Moment hierarchy for a compass-type model on a partly bond-decorated CdSO₄ net, K = (−1, −0.5)

Spins 1/2 with Pauli matrices σ = (X, Y, Z) sit on the infinite CdSO₄ net with an extra site on each bond of one kind. Its 3D cell has four sites (A1, A2, B1, B2), and B1(0,−1,0) is B1 shifted by (0,−1,0) cells. Each cell's six bonds form two symmetry classes:
class 1, K₁ = −1: x-bonds A1–B2, A2–B1(0,−1,0); y-bonds A1–B2(−1,0,0), A2–B1 (making chains)
class 2, K₂ = −0.5: x-bond A1–A2(0,0,−1); y-bond A1–A2 (original bonds, making chains)
H = Σ K σᵞᵢσᵞⱼ counts each bond once. Here γ is the bond's own axis. Bound the ground-state energy per site, e.

Bounds and proved ranges are rounded outwards (lower ends down, upper ends up). Gaps and percentages come from the printed numbers.

Let k₁, k₂ be the means of ⟨σᵞσᵞ⟩ over each class. Then e = −k₁ − 0.25 k₂. A symmetry that permutes the bonds' axes permutes X, Y and Z with them, by a rotation that includes time reversal if the permutation is odd. Squares give a first bound. Products are symmetrized, so that anticommuting strings cancel, and a string outside H is bounded by ±1.
Call A1 site 0 and B2, B2(−1,0,0), A2(0,0,−1), A2 sites 1 to 4, with T₁ = X₀X₁+Y₀Y₂ and T₂ = X₀X₃+Y₀Y₄. For V = −2 + T₁ + 0.4 T₂,
  0 ≤ V² = 4 − 4T₁ − 1.6 T₂ + T₁² + 0.8 T₁T₂ + 0.16 T₂².
On average T₁ = 2k₁, T₂ = 2k₂, T₁² = 2, T₁T₂ ≤ 2 and T₂² = 2, so −8k₁ − 3.2 k₂ ≥ −7.92.
Call B1 site 0 and A2(0,1,0), A2 sites 1 to 2, with T₁ = X₀X₁+Y₀Y₂. For V = −1.4 + T₁,
  0 ≤ V² = 1.96 − 2.8 T₁ + T₁².
On average T₁ = 2k₁ and T₁² = 2, so −5.6 k₁ ≥ −3.96.
Multiplying by 0.078125 and 0.06696 and adding gives e ≥ −0.88392 + R, with the remainder R = −0.00003 k₁ (rounded away from zero). Since k₁ ≤ 1, R ≥ −0.00003. So e ≥ −0.8840.

Any state bounds e from above. These repeat a unit along the given cell vectors, perhaps with commuting or disjoint gates on top, so that interval arithmetic can evaluate them on the infinite lattice.
optimized unit | repeated by | e ≤
four unentangled spins | (1,0,0) (0,1,0) (0,0,1) | −0.625 + 10⁻⁶
four spins with 6 commuting gates exp(−iθSᶻSᶻ), one a bond, in local axes | (1,0,0) (0,1,0) (0,0,1) | −0.7340
two 10-site clusters | (2,−1,0) (1,2,0) (1,0,1) | −0.7267
two 10-site clusters joined by two 4-site and one 3-site gate | (2,−1,0) (1,2,0) (1,0,1) | −0.7308

The matrix ⟨P†Q⟩ over any list of operators is positive semidefinite in every state. A ground state averaged over symmetries keeps its energy, so entries can be equated under translations and 4 point operations, and many vanish or coincide by spin symmetries and time reversal. Optimizing over the remaining entries, or moments, is a semidefinite program, whose dual certificate is verified in interval arithmetic. Lists are centred on A1 and B1, with 1 included, and reach is the sum of an operator's sites' distances from the centre, in bonds. For example, with A1, B2, B2(−1,0,0), A2(0,0,−1) as sites 0 to 3, the matrix's real part includes
P \ Q | X₀ | X₁ | X₃ | iZ₀Y₂
X₀ | 1 | k₁ | k₂ | k₁
X₁ | k₁ | 1 | ⟨X₁X₃⟩ | 0
X₃ | k₂ | ⟨X₁X₃⟩ | 1 | 0
iZ₀Y₂ | k₁ | 0 | 0 | 1

rung | operators added (how many at each centre) | moments | e ≥ | relative gap to −0.7340 | uncertified k₁, k₂ | seconds
1 | X, Y, Z to reach 1 (15+9); H's own bond strings to reach 1 (4+2) | 3 | −0.8839 | 20% | 0.71, 0.71 | <0.1
2 | X, Y, Z to reach 6 (531+477); H's own bond strings to reach 9 (116+102) | 723 | −0.8839 | 20% | 0.71, 0.71 | 0.5
3 | other Pauli strings on bonds to reach 11 (1696+1472) | 731 | −0.8110 | 10% | 0.68, 0.54 | 0.5
4 | products of spins two steps apart to reach 6 (810+603) | 1277 | −0.8015 | 9.2% | 0.67, 0.52 | 1
5 | three-spin products to reach 5 (540+351) | 1348 | −0.7728 | 5.3% | 0.64, 0.54 | 2
6 | H's own bond strings to reach 11 (212+184); products of spins two steps apart to reach 10 (3168+2781); three-spin products to reach 13 (5076+3969) | 4421 | −0.7699 | 4.9% | 0.63, 0.55 | 45
Three-spin products live on connected triples.

Starting from rung 5's −0.7728, each group of operators is either dropped or extended by one shell, and the extensions' gains were used to choose rung 6:
operators | e ≥ if dropped | next reach (how many) | moments | e ≥ if extended
X, Y, Z | −0.7737 | not run | – | –
H's own bond strings | −0.7761 | 11 (212+184) | 2139 | −0.7722
other Pauli strings on bonds | −0.7737 | not run | – | –
products of spins two steps apart | −0.7777 | 8 (1692+1323) | 1690 | −0.7716
three-spin products | −0.8015 | 6 (972+729) | 1585 | −0.7713
Dropping three-spin products costs most, 0.0287 or 74% of that rung's gap. Of the extensions that were run, that of three-spin products gains most, 0.0015 or 3.9% of that rung's gap. Adding other Pauli strings on bonds gained 0.0729 at first, but only 0.0009 of that is lost by dropping them now.

Rung 6 raises the −0.8840 worked out above to −0.7699, with a separate certificate that isn't printed. So −0.7699 ≤ e ≤ −0.7340, which is 0.1090 to 0.1449 below the unentangled state's −0.625. Diagonalizing 16 sites with periods (2,0,0) (1,0,−1) (0,2,0) gives an uncertified −0.7672. Minimizing and maximizing a mean under rung 5 and e ≤ −0.7340 bounds it too.
symmetry-averaged mean | rung 6, uncertified | best trial state | proved range
k₁ | 0.633 | 0.613 | 0.577 to 0.652
k₂ | 0.546 | 0.483 | 0.331 to 0.625

At other values of K₂, rung 5 and a state with commuting gates, its repeating unit and angles chosen afresh for each row, give these bounds, beside the rung's uncertified means:
K₂ | e ≥ | e ≤ | relative gap | k₁ | k₂
−1.1 | −0.9424 | −0.8888 | 6.0% | 0.62 | 0.58
−0.9 | −0.8847 | −0.8354 | 5.9% | 0.63 | 0.57
−0.7 | −0.8281 | −0.7836 | 5.7% | 0.63 | 0.56
−0.3 | −0.7195 | −0.6873 | 4.7% | 0.64 | 0.52
−0.1 | −0.6701 | −0.6444 | 4.0% | 0.65 | 0.45
0.3 | −0.7195 | −0.6873 | 4.7% | 0.64 | −0.52